A spin glass with unequal bonds on the honeycomb lattice, repeating every 32 sites

The infinite honeycomb lattice consists of the integer points (x, y) with x − y not divisible by 3, with metric R² = x² + xy + y². Spins σ = ±1 have H = −Σ J σσ′, with bonds on the pairs at R² = 1. The couplings have periods (4,4) and (−4,8). A cell's sites are a (1,0), b (0,1), c (2,1), d (0,2), e (1,2), f (3,2), g (−1,3), h (1,3), i (2,3), j (4,3), k (−1,4), l (0,4), m (2,4), n (3,4), o (−2,5), p (0,5), q (1,5), r (3,5), s (−2,6), t (−1,6), u (1,6), v (2,6), w (−3,7), x (−1,7), y (0,7), z (2,7), A (−2,8), B (0,8), C (1,8), D (−1,9), F (1,9), G (0,10). Two letters name a bond, which may cross into the next cell. Unless listed, J = 1.

Sample 1: J = −1 on ab, bd, eh, gz, im, jw, os, sw, vz, xA, CF; J = −2 on ce, lp, oF; J = 2 on cA, gk, ko, rv, tx, uy, BC; J = −3 on fG; J = 3 on aw, aA, br, hl, uv, yB.
Sample 2: J = −1 on cD, gk, kl, rv, sw, uy, vz, zC; J = −2 on eh, hl, ko, st, tx, BD; J = 2 on aw, fi, hi, im, jn, mn, oF, pq, xy, xA, FG; J = −3 on fG, os; J = 3 on aA, dg, jw, jG.
Sample 3: J = −2 on br, gk, lp; J = 2 on ab, aA, eh, fG, hl, im, jw, kl, mn, mq, BC; J = 3 on de, gz, hi, os, pt, sw, tx, BD, CF, FG.
Sample 4: J = −1 on mn, uv; J = 2 on oF, rv, tx, vz; J = −3 on im, yB; J = 3 on bd, cD, dg, fi, gz, hl, kl, mq, xy.

Bound each sample's ground-state energy per cell, E₀, over all configurations of the infinite lattice.

Per cell, E = −S + 2W, where S is the sum of the strengths |J|, and W is that sum over the broken (positive) terms. A loop with a negative product of J is frustrated: it must break a bond. If such loops are weighted so that those through each term add to at most its strength, their total weight is at most W. Those tried here repeat no letter, and loops must close in the infinite lattice.

Sample 1 has S = 72. Its shortest candidates have 6 terms (abdecA, bdgzvr, cAxyBD, dehlkg, gkoFCz, uvzCBy), and the best weights give W ≥ 7/2. Breaking cD, de in every cell and gz, vz, zC in 1/2 of the cells would pay for these, but gives cehifDByxA no break. Allowing up to 10, 12 terms (24, 36 candidates) gives 23/6, 4.
The certificate puts weight 1 on cAxyBD; 1/2 on abdecA, dehlkg, gkoFCz, uvzCBy, abrvzgklhecA, bdgkoFCByuvr. So E₀ ≥ −72 + 2·4 = −64.
Setting σ = −1 only on a, c, d, f, g, h, i, k, l, o, w, A, D breaks de, vz, BD, CF, so W = 4 and E₀ = −64. The shortest loops proved 88% of W.

Sample 2 has S = 77. Its shortest candidates have 6 terms (awstxA, fimnjG, gkoFCz, himqpl, mnrvuq, uvzCBy), and the best weights give W ≥ 9/2. Breaking sw, zC in every cell and im, mn, mq in 1/2 of the cells would pay for these, but gives awjGFostxA no break. Allowing up to 10, 12 terms (32, 52 candidates) gives 23/4, 6.
The certificate puts weight 3/2 on fimnjG; 1 on awstxA, gkoFCz, awjGFostxA; 1/2 on himqpl, mnrvuq, fihlpquvrnjG. So E₀ ≥ −77 + 2·6 = −65.
Setting σ = +1 only on f, h, i, k, s, u, v, D breaks im, qu, tx, zC, so W = 6 and E₀ = −65. The shortest loops proved 75% of W.

Sample 3 has S = 82. Its shortest candidates have 6 terms (abrnjw, bdgzvr, dehlkg, gkoFCz, himqpl, klptso), and the best weights give W ≥ 4. Breaking aw, dg, ko, pq in every cell would pay for these, but gives abrnjwstxA no break. Allowing up to 10 terms (26 candidates) gives 5.
The certificate puts weight 1 on abrnjw, bdgzvr, gkoFCz, himqpl, himquyxtpl. So E₀ ≥ −82 + 2·5 = −72.
Setting σ = +1 only on k, l, r breaks hl, ko, nr, rv, so W = 5 and E₀ = −72. The shortest loops proved 80% of W.

Sample 4 has S = 74. Its shortest candidates have 6 terms (cAxyBD, himqpl), and the best weights give W ≥ 2. Breaking cA, hi in every cell would pay for these, but gives abdecDByxA no break. Allowing up to 10 terms (14 candidates) gives 3.
The certificate puts weight 1/2 on awstxyBDcA, abdecDByxA, cAxyBCFGfD, cehlpqmifD, himquyxtpl, himqptsokl. So E₀ ≥ −74 + 2·3 = −68.
Setting σ = +1 only on m, p, q, t, u, x, y breaks lp, st, xA, so W = 3 and E₀ = −68. The shortest loops proved 67% of W.

All this took 0.5 s, with the cell's loops already listed.